Moment hierarchy for the spin-1 Heisenberg model on a 1/4-depleted body-centred cubic lattice, J = (1, 0.8)

Spins 1 sit on an infinite body-centred cubic lattice with 1/4 of its sites removed. Its 3D cell has six sites (A1, A2, B1, B2, C1, C2), and B1(−1,0,0) is B1 shifted by (−1,0,0) cells. Each cell's 16 bonds form two symmetry classes:
class 1, J₁ = 1: A1–B1, A1–B1(−1,0,0), A1–B2, A1–B2(0,−1,0), A2–B1, A2–B1(−1,0,0), A2–B2, A2–B2(0,−1,0) (making sheets)
class 2, J₂ = 0.8: A1–C1(0,0,1), A1–C1(1,0,1), A1–C2, A1–C2(0,1,0), A2–C1, A2–C1(0,−1,0), A2–C2(0,0,−1), A2–C2(−1,0,−1) (making sheets)
H = Σ J Sᵢ·Sⱼ counts each bond once, with ħ = 1. Bound the ground-state energy per site, e.

Bounds and proved ranges are rounded outwards (lower ends down, upper ends up), and a tiny safety margin can shift even round values. Gaps and percentages come from the printed numbers.

Let c₁, c₂ be the means of ⟨S·S⟩ over each class. Then e = (4/3)c₁ + (16/15)c₂. Squares give a first bound. Their four-spin terms cancel by S×S = iS, and an unbonded pair is given its extreme S·S.
Let S be A1's spin, and L₁ the sum over B1, B1(−1,0,0), B2, B2(0,−1,0) and L₂ the sum over C1(0,0,1), C1(1,0,1), C2, C2(0,1,0). For U = −8.1 S − L₁ − 0.8 L₂ + iS×(L₁ + 0.8 L₂) and V = 8.1 + S·(L₁ + 0.8 L₂),
  0 ≤ U†·U + V² = 196.83 + 45.6 S·L₁ + 36.96 S·L₂ + 3L₁² + 4.8 L₁·L₂ + 1.92 L₂².
On average S·L₁ = 4c₁, S·L₂ = 4c₂, L₁² ≤ 20, L₁·L₂ ≤ 16 and L₂² ≤ 20, so 182.4 c₁ + 147.84 c₂ ≥ −372.03.
Multiplying by 0.007215 gives e ≥ −2.6842 + R, with the remainder R = 0.01732 c₁ + 0.000002 c₂ (rounded away from zero). Since c₁ ≥ −2 and c₂ ≥ −2, R ≥ −0.03465. So e ≥ −2.7189.

Any state bounds e from above. These repeat a unit along the given cell vectors, perhaps with commuting or disjoint gates on top, so that interval arithmetic can evaluate them on the infinite lattice.
optimized unit | repeated by | e ≤
six unentangled spins | (1,0,0) (0,1,0) (0,0,1) | −2.4 + 10⁻⁶
six spins with 16 commuting gates exp(−iθSᶻSᶻ), one a bond, in local axes | (1,0,0) (0,1,0) (0,0,1) | −2.6093
two 10-site and one 4-site cluster | (1,2,1) (1,−1,0) (0,1,−1) | −2.5116
two 10-site and one 4-site cluster joined by eight 3-site gates | (1,2,1) (1,−1,0) (0,1,−1) | −2.5732

The matrix ⟨P†Q⟩ over any list of operators is positive semidefinite in every state. A ground state averaged over symmetries keeps its energy, so entries can be equated under translations and 16 point operations, and many vanish or coincide by spin symmetries and time reversal. Optimizing over the remaining entries, or moments, is a semidefinite program, whose dual certificate is verified in interval arithmetic. Lists are centred on A1, B1 and C1, with 1 included, and reach is the sum of an operator's sites' distances from the centre, in bonds. For example, with A1, B1, C2 as sites 0 to 2, the matrix's real part, summed over components, includes
P \ Q | S₀ | S₁ | S₂ | iS₀×S₁ | iS₀×S₂
S₀ | 2 | c₁ | c₂ | −c₁ | −c₂
S₁ | c₁ | 2 | ⟨S₁·S₂⟩ | c₁ | 0
S₂ | c₂ | ⟨S₁·S₂⟩ | 2 | 0 | c₂
iS₀×S₁ | −c₁ | c₁ | 0 | 4 − c₁ − ⟨(S₀·S₁)²⟩ | 2⟨S₁·S₂⟩ − Re⟨(S₀·S₁)(S₀·S₂)⟩
iS₀×S₂ | −c₂ | 0 | c₂ | 2⟨S₁·S₂⟩ − Re⟨(S₀·S₁)(S₀·S₂)⟩ | 4 − c₂ − ⟨(S₀·S₂)²⟩

rung | operators added (how many at each centre) | moments | e ≥ | relative gap to −2.6093 | uncertified c₁, c₂ | seconds
1 | Sᵢ to reach 1 (9+5+5) | 13 | −4.8001 | 84% | −2.00, −2.00 | <0.1
2 | Sᵢ to reach 2 (22+25+27) | 53 | −4.8001 | 84% | −2.00, −2.00 | <0.1
3 | Sᵢ·Sⱼ on bonds to reach 1 (8+4+4) | 67 | −4.8001 | 84% | −2.00, −2.00 | <0.1
4 | Sᵢ×Sⱼ on bonds to reach 3 (32+32+32) | 255 | −2.8007 | 7.3% | −1.18, −1.15 | 0.1
5 | rank-2 SᵢSⱼ on bonds to reach 1 (8+4+4) | 255 | −2.8007 | 7.3% | −1.18, −1.15 | 0.1
6 | products of spins two steps apart to reach 2 (123+78+84) | 1035 | −2.6603 | 2.0% | −1.12, −1.09 | 0.9
7 | three-spin products to reach 2 (112+24+24) | 1205 | −2.6579 | 1.9% | −1.12, −1.09 | 1
8 | Sᵢ to reach 3 (74+49+55); Sᵢ·Sⱼ on bonds to reach 3 (32+32+32); rank-2 SᵢSⱼ on bonds to reach 3 (32+32+32); three-spin products to reach 3 (208+136+136) | 3802 | −2.6503 | 1.6% | −1.12, −1.09 | 22
Rank 2 is the symmetric traceless part of the tensor product, and pairs two steps apart get all three products. Three-spin products live on connected triples, as Sᵢ(Sⱼ·Sₖ) and Sᵢ·(Sⱼ×Sₖ). The levels of an eight-arm star require 4c₁ + 4c₂ ≥ −9, but rungs 1, 2, 3, 4 and 5 have −16.00, −16.00, −16.00, −9.32 and −9.32. Rung 6 has −8.84.

Starting from rung 7's −2.6579, each group of operators is either dropped or extended by one shell, and the extensions' gains were used to choose rung 8:
operators | e ≥ if dropped | next reach (how many) | moments | e ≥ if extended
Sᵢ | −2.7386 | 3 (74+49+55) | 1739 | −2.6548
Sᵢ·Sⱼ on bonds | −2.6674 | 3 (32+32+32) | 1451 | −2.6578
Sᵢ×Sⱼ on bonds | −2.7842 | 5 (112+84+92) | 2601 | −2.6546
rank-2 SᵢSⱼ on bonds | −2.6579 | 3 (32+32+32) | 1451 | −2.6579
products of spins two steps apart | −2.6918 | not run | – | –
three-spin products | −2.6603 | 3 (208+136+136) | 2755 | −2.6513
Dropping Sᵢ×Sⱼ on bonds costs most, 0.1263 or 260% of that rung's gap. Of the extensions that were run, that of three-spin products gains most, 0.0066 or 14% of that rung's gap.

Rung 8 raises the −2.7189 worked out above to −2.6503, with a separate certificate that isn't printed. So −2.6503 ≤ e ≤ −2.6093, which is 0.2093 to 0.2503 below the unentangled state's −2.4. Quantum Monte Carlo on 864 sites at temperature 1/20 gives an uncertified −2.6359 ± 0.0004, 35% of the way from the lower bound to the upper. Minimizing and maximizing a mean under rung 7 and e ≤ −2.6093 bounds it too.
symmetry-averaged mean | rung 8, uncertified | best trial state | proved range
c₁ | −1.117 | −1.095 | −1.168 to −1.037
c₂ | −1.088 | −1.077 | −1.149 to −0.987
S·S on A1–A2 (2 steps) | 0.948 | not run | ≥ 0.697 (valid, but the solve stopped short)
S·S on A1–A1(1,0,0) (2 steps) | 0.904 | not run | 0.695 to 0.995
S·S on A1–C1 (3 steps) | −0.923 | not run | −1.081 to −0.654 (valid, but the solve stopped short)
S·S on A1–B1(0,1,0) (3 steps) | −0.915 | not run | −1.105 to −0.624 (valid, but the solve stopped short)
S·S on A1–A1(1,1,0) (4 steps) | 0.900 | not run | not run

At other values of J₂, rung 7 and a state with commuting gates, its repeating unit and angles chosen afresh for each row, give these bounds, beside the rung's uncertified means:
J₂ | e ≥ | e ≤ | relative gap | c₁ | c₂ | S·S on A1–A2
0.2 | −1.8207 | −1.7696 | 2.9% | −1.17 | −0.95 | 0.99
0.4 | −2.0877 | −2.0431 | 2.2% | −1.15 | −1.04 | 0.97
0.6 | −2.3692 | −2.3239 | 1.9% | −1.13 | −1.07 | 0.96
1 | −2.9509 | −2.8979 | 1.8% | −1.11 | −1.11 | 0.93
1.2 | −3.2471 | −3.1887 | 1.8% | −1.10 | −1.12 | 0.92
1.6 | −3.8459 | −3.7750 | 1.9% | −1.08 | −1.13 | 0.90